The saturation field of a spin-(½, 1) Heisenberg strip with two sites, two hexagons and one octagon per cell

Each cell n ∈ ℤ has spins aₙ and bₙ of lengths ½ and 1 (ħ = 1), and

H = H₀ − h Sᶻ_total, with H₀ = Σₙ [−0.75 aₙ·bₙ + aₙ·bₙ₊₁ + 0.5 bₙ·aₙ₊₂].

Bracket h_sat, the least h at which the polarized state is a ground state.

Bounds are rounded outwards (lower ones down, upper ones up), but values after ≈ are rounded to the nearest.

The polarized state has ⟨H₀⟩ = −0.75 × 1/2 + 1/2 + 0.5 × 1/2 = 0.375 per cell. A magnon (one spin lowered by a step) of momentum k costs an eigenvalue of h + T, where the Hermitian matrix T has

T_aa = −0.75, T_bb = −0.375, T_ab = √2 (−0.375 + 0.5 e^(ik) + 0.25 e^(−2ik)).

With u = cos k, det(h + T) = h² − 1.125h − 2u³ + 0.75u² + 2.25u − 1. This is h(h − 1.125) at k = 0 and h² − 1.125h − 0.5 at k = π. Over all k, the largest root in h occurs at cos k = −1/2. Below it a magnon lowers the energy, so h_sat ≥ h₁ = (9 + 3√57)/16 ≈ 1.97809.

For each spin let ν = s − Sᶻ and β = S⁺/√(2s). Then, summing the quadratic form over sites, H = const + β†(h + T)β + V, with

V = Σₙ [−0.75 ν(aₙ)ν(bₙ) + ν(aₙ)ν(bₙ₊₁) + 0.5 ν(bₙ)ν(aₙ₊₂) + (h − 0.375) ν(bₙ)(ν(bₙ) − 1)/2].

Magnons attract through ν(aₙ)ν(bₙ), so h₁ might not suffice.

From above, H is the sum of the translates of

K = −(3/8) (a₂·b₂ + a₃·b₃) + a₂·b₃ + (1/2) b₁·a₃ − h[(1/2) (aᶻ₂ + aᶻ₃) + (1/3) (bᶻ₁ + bᶻ₂ + bᶻ₃)],

whose polarized state lies below all its states with 1, 2, 3 and 4 magnons beyond h ≈ 2.9783, 2.322, 1.827 and 1.425 respectively (no larger number needs more than the highest of these), so h_sat ≤ 2.979. Adding to K the best terms that cancel between translates gives 1.97810.

So 1.97809 ≤ h_sat ≤ 1.97810, which is within 0.00001 of h₁. The upper bound comes from K with the best terms added, by a separate certificate that is not printed.

With coupling g on bₙ·aₙ₊₂, the cluster a₁…a₄ confirms each h₁ as h_sat to 0.00001:

g | h₁ | reached at
0.25 | 1.6259 | k ≈ 0.702π
0.75 | 2.3430 | k ≈ 0.654π
1 | 2.7118 | k ≈ 0.648π
1.5 | 3.4543 | k ≈ 0.641π
2 | 4.1996 | k ≈ 0.638π